Testing whether energies add for a quadratic-plus-sextic potential on the half-line

(a) A particle on the half-line x > 0, with ψ(0) = 0, has H = −d²/dx² + V with V = x⁶/4 + x²/4 (ħ²/2m = 1). E₀ is its lowest energy. Writing ψ = xf(x) makes f a radial function in 3 dimensions, with ∇²f = f″ + 2f′/x and weight x². Let e₁ and e₂ be the corresponding energies with V replaced by V₁ = x⁶/4 and by V₂ = x²/4. Prove or refute the claim E₀ ≥ e₁ + e₂.
(b) As in (a), with V = x⁶/4 + x² and V₂ = x².

Bounds are rounded outwards (lower ones down, upper ones up). Percentages and bounds on e₁ + e₂ come from the rounded numbers as printed.

(a) Adding the two Hamiltonians counts the kinetic energy twice, so the claim is not automatic. For real W(x), integrating ‖f′ + Wf‖² by parts gives H = A†A + U, with A = d/dx + W and U = V + div W − W², where div W = W′ + 2W/x (it is enough to treat f that vanish near x = 0). As A†A ≥ 0, H ≥ inf U, and a number lies under U if the difference can be written with no negative term.

For V₁. With W = bx³ + ax, U = (1/4 − b²)x⁶ − 2abx⁴ + (5b − a²)x² + 3a, and inf U is largest near a = 0.981 and b = 0.289. For W = x³/4 + x,
  div W = 5x²/4 + 3 and W² = x⁶/16 + x⁴/2 + x²
  U = 3x⁶/16 − x⁴/2 + x²/4 + 3
  U − 23/8 = 3x⁶/16 − x⁴/2 + x²/4 + 1/8 = (x² − 3/2)²(3x²/16 + 7/128) + (1/128)(x² − 1/2)² ≥ 0
so e₁ ≥ 23/8 > 2.87.

For V₂. With W = ax, U = (1/4 − a²)x² + 3a, and inf U is largest near a = 0.500. For W = x/2,
  div W = 3/2 and W² = x²/4
  U = 3/2
so e₂ ≥ 3/2 = 1.5.

For V. The state f = e^(−ax²/2) has ⟨xⁿ⁺²⟩/⟨xⁿ⟩ = (n + 3)/(2a), and kinetic energy 3a/2. So ⟨H⟩ = 3a/2 + 105/(32a³) + 3/(8a), which has a minimum near a = 1.64, and a = 3/2 gives E₀ ≤ 9/4 + 35/36 + 1/4 = 125/36 < 3.48.

So E₀ ≤ 3.48 < 4.37 ≤ e₁ + e₂, and the claim is false. Numerically (uncertified) e₁ ≈ 3.068, e₂ ≈ 1.500 and E₀ ≈ 3.318, so the sum is off by 38% of the zero-point energy.

(b) For V₁. With W = ax, U = x⁶/4 − a²x² + 3a, and inf U is largest near a = 1.14. For W = 6x/5,
  div W = 18/5 and W² = 36x²/25
  U = x⁶/4 − 36x²/25 + 18/5
  U − 34/15 = x⁶/4 − 36x²/25 + 4/3 = (x² − 4/3)²(x²/4 + 14/75) + (12/25)(x² − 13/9)² ≥ 0
so e₁ ≥ 34/15 > 2.26.

For V₂. With W = ax, U = (1 − a²)x² + 3a, and inf U is largest near a = 1.00. For W = x,
  div W = 3 and W² = x²
  U = 3
so e₂ ≥ 3.

For V. The state f = e^(−ax²/2) has ⟨xⁿ⁺²⟩/⟨xⁿ⟩ = (n + 3)/(2a), and kinetic energy 3a/2. So ⟨H⟩ = 3a/2 + 105/(32a³) + 3/(2a), which has a minimum near a = 1.76, and a = 2 gives E₀ ≤ 3 + 105/256 + 3/4 = 1065/256 < 4.17.

So E₀ ≤ 4.17 < 5.26 ≤ e₁ + e₂, and the claim is false. Numerically (uncertified) e₁ ≈ 3.068, e₂ ≈ 3.000 and E₀ ≈ 4.020, so the sum is off by 51% of the zero-point energy.